Four bosons in a tilted box with a barrier, in one dimension

Four bosons (ħ = m = 1) move in the continuum between hard walls at x = ±4, in the potential v(x) = 0.5x + 4χ[0.75, 1.25], where χ is 1 on its interval and 0 elsewhere. They have the softened dipolar repulsion w(r) = 1/(r² + 0.5625)^(3/2). E is the lowest level, and E′ the second level.

Bounds, including those on w, one-particle levels and Onsager's cost, are rounded outwards (lower ones down, upper ones up). Gaps and the percentage recovered come from the printed numbers.

The lowest one-particle levels are:
orbital | free wavenumber | energy to first order in v | certified at least
1 | (1/8)π | 0.077 + 0.426 | −0.831
2 | (1/4)π | 0.308 + 0.250 | 0.073
3 | (3/8)π | 0.694 + 0.083 | 1.023
4 | (1/2)π | 1.234 + 0.475 | 1.659
Dropping w gives E ≥ −4 × 0.831 = −3.324, and w ≥ w(8) ≥ 0.001 for each of six pairs raises that to −3.318.

Onsager: w is positive definite, so the four particles with countercharges 0.6, 0.8, 0.8 and 0.7 at −3.25, −2.5, −1.5 and −0.25 have energy ≥ 0, self-terms included. In place of their repulsion, v gains 0.6w(|x + 3.25|) + 0.8w(|x + 2.5|) + 0.8w(|x + 1.5|) + 0.7w(|x + 0.25|), at a cost of ½(4 + 0.6² + 0.8² + 0.8² + 0.7²)w(0) + 0.48w(0.75) + 0.64w(1) + 0.56w(1.25) + 0.48w(1.75) + 0.56w(2.25) + 0.42w(3) ≤ 8.302. The new levels give E ≥ 4 × 1.602 − 8.302 = −1.894, recovering 31% of w's effect (about 4.58).

A preliminary trial state gives E ≤ 1.28. Bazley's inequality w ≥ P[P(w + c)⁻¹P]⁻¹P − c holds for any projection P and shift c > 0. If P keeps the orbital products with energy under the cutoff 1.28 + 6c, all others stay at or above 1.28, and a finite matrix gives the bound. Projected singly, the pairs in the orbitals (1,1,1,1), even or odd under exchange, would trade means for harmonic means:
pair | number | ⟨w⟩ | 1/⟨1/(w + 0.2)⟩ − 0.2
(1,1) even | 6 | 1.141 | 0.638
First order is about −3.324 + 6 × 1.141 ≈ 3.522. The cutoff 2.48 keeps 29 states and gives 0.888. The best trial state's main configurations in the first eight orbitals have these uncertified weights.
orbitals | energy | in that matrix's lowest state | in the best trial state
(1,1,1,2) | −3 × 0.831 + 0.073 = −2.420 | 0.3883 | 0.3678
(1,1,1,3) | −3 × 0.831 + 1.023 = −1.470 | 0.2414 | 0.2559
(1,1,1,1) | −4 × 0.831 = −3.324 | 0.2261 | 0.2017
(1,2,2,2) | −0.831 + 3 × 0.073 = −0.612 | 0.0604 | 0.0603
(1,1,2,3) | −2 × 0.831 + 0.073 + 1.023 = −0.566 | 0.0557 | 0.0563
(1,1,1,4) | −3 × 0.831 + 1.659 = −0.834 | 0.0041 | 0.0085
(1,1,2,4) | −2 × 0.831 + 0.073 + 1.659 = 0.070 | 0.0024 | 0.0054
all others | – | 0.0216 | 0.0441

Rayleigh–Ritz gives upper bounds, and gaps are relative to w's effect, 4.58.
c | cutoff | states | lower | upper | gap | time
0.2 | 2.48 | 29 | 0.88 | 1.35 | 10% | 30 ms
0.7 | 5.48 | 88 | 1.15 | 1.28 | 2.8% | 30 ms
1.5 | 10.28 | 273 | 1.237 | 1.262 | 0.55% | 60 ms
3 | 19.28 | 925 | 1.2541 | 1.2573 | 0.070% | 0.37 s
So 1.2541 ≤ E ≤ 1.2573. The trial state has ⟨Σw⟩ ≈ 3.18 and largest natural occupations 3.447, 0.436, 0.093, 0.018.

The same method encloses the other states.
state | bound without w | main orbitals and weight | lower | upper | minus E
second level | −2.420 | (1,1,1,4), 45% | 1.6585 | 1.6605 | [0.4012, 0.4064]
third level | −1.516 | (1,1,2,2), 38% | 2.2967 | 2.3003 | [1.0394, 1.0462]

Other repulsions give:
w | E | E′ − E
0.1/(r² + 0.5625)^(3/2) | [−2.66620, −2.66596] | [0.85023, 0.85071]
0.25/(r² + 0.5625)^(3/2) | [−1.78982, −1.78899] | [0.80579, 0.81042]
0.5/(r² + 0.5625)^(3/2) | [−0.5885, −0.5817] | [0.8277, 0.8423]
1.5/(r² + 0.5625)^(3/2) | [2.4126, 2.4190] | [0.3670, 0.3854]